Building Bazley's bound for ¹A₁, ³B₂ and ¹B₂ in Be₂H⁷⁺ (equilateral triangle, R = 0.5 bohr)

Two electrons move in the continuum around fixed nuclei: Be(1), Be(2) and H form an equilateral triangle of side R, where R = 0.5. In atomic units Ĥ = h₁ + h₂ + 1/r₁₂, with h = −∇²/2 − 4/r_Be(1) − 4/r_Be(2) − 1/r_H. Energies omit the nuclear repulsion, 2·4/0.5 + 16/0.5 = 48. The point group is C2v, with Be(1) at (0, 0.25, −0.05), Be(2) at (0, −0.25, −0.05) and H at (0, 0, 0.38). In each of the sectors ¹A₁ (totally symmetric), ³B₂ (transforming like y) and ¹B₂, the levels are E₀ ≤ E₁ ≤ …, with each multiplet counted once. Which configurations carry the lower bound on E₀?

Bounds are rounded outwards (lower ones down, upper ones up). Gaps and percentages come from the printed numbers.

The states of h below −1.94 are counted by the eigenvalues above 1 of its Birman–Schwinger kernel. Expanding that in 1950 Sturmians, with a bound on the rest, shows that eigenvalue number 31 is at most 0.94, so there are only 30: 13×a₁ + 7×b₂ + 7×b₁ + 3×a₂. Gaussian orbitals |i⟩ approximate those, and 4×a₁ + 2×b₂ + a₂ + 2×b₁ more, marked °, allow for correlation. Bounds on their residuals prove h ≥ Σ eᵢ|i⟩⟨i| − 1.94(1 − P), where P projects on all 39. These are the main ones used below, with their radius about the centre of charge, their mean inverse distance from each kind of centre (which shows where they sit) and their e:

orbital | √⟨r²⟩ | ⟨1/r_Be(1)⟩ | ⟨1/r_H⟩ | e
1a₁ | 0.381 | 3.42 | 2.21 | −19.788
1b₂ | 0.530 | 3.02 | 1.73 | −12.391
2a₁ | 0.713 | 1.69 | 2.25 | −8.873
3a₁ | 1.1 | 1.31 | 1.10 | −6.861
2b₂ | 1.4 | 1.12 | 0.93 | −4.956
3b₂ | 1.2 | 1.03 | 0.99 | −4.584
7a₁ | 2.1 | 0.69 | 0.62 | −3.446
4b₂ | 2.5 | 0.60 | 0.54 | −2.700
13a₁ | 3.5 | 0.42 | 0.39 | −2.067
14a₁° | 1.2 | 2.08 | 2.25 | −0.607
8b₂° | 1.2 | 2.11 | 1.72 | −0.574
9b₂° | 1.1 | 3.21 | 1.49 | −0.294
17a₁° | 1.4 | 2.53 | 1.54 | 0.470

Without repulsion a configuration has its bare energy, the sum of its e. A state with an electron outside P is only known to lie above −19.788 − 1.94 = −21.728, a ceiling on every bound from these orbitals. Bazley's projection restores part of the repulsion: by Cauchy–Schwarz, 1/r₁₂ is at least the operator that is (Q r₁₂ Q)⁻¹ on a set Q of configurations and 0 elsewhere, so that replacement lowers every level. A bound is set either by an eigenvalue of the matrix inside Q or by something left outside. Q starts from the lowest configuration. Each later step adds the lowest one outside if that holds the bound down, and otherwise the one that gains most at that step. The first few give a certificate: with their bare energies D on a diagonal and a rounded matrix M ≥ Q r₁₂ Q, completing squares in D + M⁻¹ − x leaves as many negative ones as there are eigenvalues below x. That is done with the exact M⁻¹ and shown rounded, without terms under 0.0005, and rounding M and x can leave it a little below the table's row for the same configurations. The conclusions use each table's last row, and not these short certificates.

¹A₁ has 17·18/2 (a₁⊗a₁) + 9·10/2 (b₂⊗b₂) + 9·10/2 (b₁⊗b₁) + 4·5/2 (a₂⊗a₂) = 253 configurations. From above, 256 correlated Gaussians give −36.9922, which leaves 2.5838 to recover from bare (1a₁)².

added to Q | its bare energy | bound set by | E₀ ≥ | recovered
(1a₁)² | −19.788 − 19.788 = −39.576 | Q's matrix | −37.533 | 79.1%
(1b₂)² | −12.391 − 12.391 = −24.782 | Q's matrix | −37.465 | 81.7%
1a₁ 3a₁ | −19.788 − 6.861 = −26.649 | Q's matrix | −37.410 | 83.8%
1a₁ 17a₁° | −19.788 + 0.470 = −19.318 | Q's matrix | −37.377 | 85.1%
1a₁ 7a₁ | −19.788 − 3.446 = −23.234 | Q's matrix | −37.350 | 86.2%
1a₁ 13a₁ | −19.788 − 2.067 = −21.855 | Q's matrix | −37.320 | 87.3%
1b₂ 9b₂° | −12.391 − 0.294 = −12.685 | Q's matrix | −37.307 | 87.8%
all 253 |  | Q's matrix | −37.157 | 93.6%

For the first three, with x = −37.417:

rows of M | rows of M⁻¹, to four decimals | diagonal of D + M⁻¹ − x
0.491  −0.109  −0.126 | 2.1725  0.3287  0.2450 | 0.0135
−0.109  0.672  0.065 | 0.3287  1.5470  −0.0574 | 14.1820
−0.126  0.065  1.030 | 0.2450  −0.0574  1.0045 | 11.7725

The quadratic form is about 14.182(v₂ + 0.023v₁ − 0.004v₃)² + 11.772(v₃ + 0.021v₁)² + 0.0007v₁². Outside Q nothing is below 1a₁ 2a₁ at −28.661, so E₀ ≥ −37.417, against the table's −37.410.

³B₂ has 17·9 (a₁⊗b₂) + 9·4 (b₁⊗a₂) = 189 configurations. From above, 256 correlated Gaussians give −30.5551, which leaves 1.6239 to recover from bare 1a₁ 1b₂.

added to Q | its bare energy | bound set by | E₀ ≥ | recovered
1a₁ 1b₂ | −19.788 − 12.391 = −32.179 | Q's matrix | −30.754 | 87.8%
1b₂ 3a₁ | −12.391 − 6.861 = −19.252 | Q's matrix | −30.729 | 89.3%
1a₁ 2b₂ | −19.788 − 4.956 = −24.744 | Q's matrix | −30.713 | 90.3%
1a₁ 9b₂° | −19.788 − 0.294 = −20.082 | Q's matrix | −30.698 | 91.2%
1a₁ 4b₂ | −19.788 − 2.700 = −22.488 | Q's matrix | −30.687 | 91.9%
1b₂ 17a₁° | −12.391 + 0.470 = −11.921 | Q's matrix | −30.679 | 92.4%
1b₂ 7a₁ | −12.391 − 3.446 = −15.837 | Q's matrix | −30.672 | 92.8%
all 189 |  | Q's matrix | −30.591 | 97.8%

For the first three, with x = −30.716:

rows of M | rows of M⁻¹, to four decimals | diagonal of D + M⁻¹ − x
0.703  −0.122  −0.116 | 1.4676  0.1485  0.1171 | 0.0046
−0.122  1.123  0.105 | 0.1485  0.9122  −0.0595 | 12.3762
−0.116  0.105  1.321 | 0.1171  −0.0595  0.7720 | 6.7440

The quadratic form is about 12.376(v₂ + 0.012v₁ − 0.005v₃)² + 6.744(v₃ + 0.017v₁)² + 0.0007v₁². Outside Q nothing is below 1a₁ 3b₂ at −24.372, so E₀ ≥ −30.716, against the table's −30.713.

¹B₂ has 17·9 (a₁⊗b₂) + 9·4 (b₁⊗a₂) = 189 configurations. From above, 256 correlated Gaussians give −29.4996, which leaves 2.6794 to recover from bare 1a₁ 1b₂.

added to Q | its bare energy | bound set by | E₀ ≥ | recovered
1a₁ 1b₂ | −19.788 − 12.391 = −32.179 | Q's matrix | −30.114 | 77.1%
1a₁ 2b₂ | −19.788 − 4.956 = −24.744 | Q's matrix | −30.051 | 79.4%
1a₁ 9b₂° | −19.788 − 0.294 = −20.082 | Q's matrix | −29.990 | 81.7%
1a₁ 4b₂ | −19.788 − 2.700 = −22.488 | Q's matrix | −29.946 | 83.3%
1a₁ 8b₂° | −19.788 − 0.574 = −20.362 | Q's matrix | −29.929 | 84.0%
1b₂ 3a₁ | −12.391 − 6.861 = −19.252 | Q's matrix | −29.915 | 84.5%
1b₂ 14a₁° | −12.391 − 0.607 = −12.998 | Q's matrix | −29.904 | 84.9%
all 189 |  | Q's matrix | −29.722 | 91.7%

For the first three, with x = −29.995:

rows of M | rows of M⁻¹, to four decimals | diagonal of D + M⁻¹ − x
0.485  −0.146  −0.096 | 2.2063  0.2846  0.2966 | 0.0223
−0.146  1.313  −0.174 | 0.2846  0.8188  0.1927 | 6.0698
−0.096  −0.174  0.881 | 0.2966  0.1927  1.2055 | 11.1185

The quadratic form is about 11.118(v₃ + 0.027v₁ + 0.017v₂)² + 6.066(v₂ + 0.046v₁)² + 0.0015v₁². Outside Q nothing is below 1a₁ 3b₂ at −24.372, so E₀ ≥ −29.995, against the table's −29.990.

Taking out of the full Q every configuration with an orbital of one symmetry lowers the bounds by:

orbitals | ¹A₁ | ³B₂ | ¹B₂
a₁ | 2.419 (to bare (1a₁)²) | 1.588 (to bare 1a₁ 1b₂) | 2.457 (to bare 1a₁ 1b₂)
b₂ | 0.127 | 1.588 (to bare 1a₁ 1b₂) | 2.457 (to bare 1a₁ 1b₂)
b₁ | 0.035 | 0.008 | 0.031
a₂ | 0.004 | 0.008 | 0.031

The full bounds took 29 s. In the vector that attains each (uncertified), the slack comes from the projected repulsion and from replacing h by e. Those two parts reach from the unrounded bound up to that vector's own true energy, and so need not add up to the gap to the Gaussians' upper bound. That gap is also given relative to the ionization energy (the ion's ground energy, from a separate trial function, less this level's upper bound: −19.784 + 36.992 = 17.208 for ¹A₁, −19.784 + 30.555 = 10.771 for ³B₂, −19.784 + 29.499 = 9.715 for ¹B₂).

sector | leading weights | true − projected repulsion | ⟨h₁ + h₂⟩ − bare | gap
¹A₁ | (1a₁)² 0.996, 1a₁ 3a₁ 0.0013, (1b₂)² 0.0010 | 2.5262 − 2.3620 = 0.1642 | 0.0121 | 0.1648 (0.96%)
³B₂ | 1a₁ 1b₂ 0.998, 1a₁ 2b₂ 0.00074, 1b₂ 3a₁ 0.00030 | 1.5936 − 1.5666 = 0.0270 | 0.0116 | 0.0359 (0.33%)
¹B₂ | 1a₁ 1b₂ 0.990, 1a₁ 2b₂ 0.0049, 1a₁ 9b₂° 0.0018 | 2.5816 − 2.3648 = 0.2168 | 0.0298 | 0.2224 (2.3%)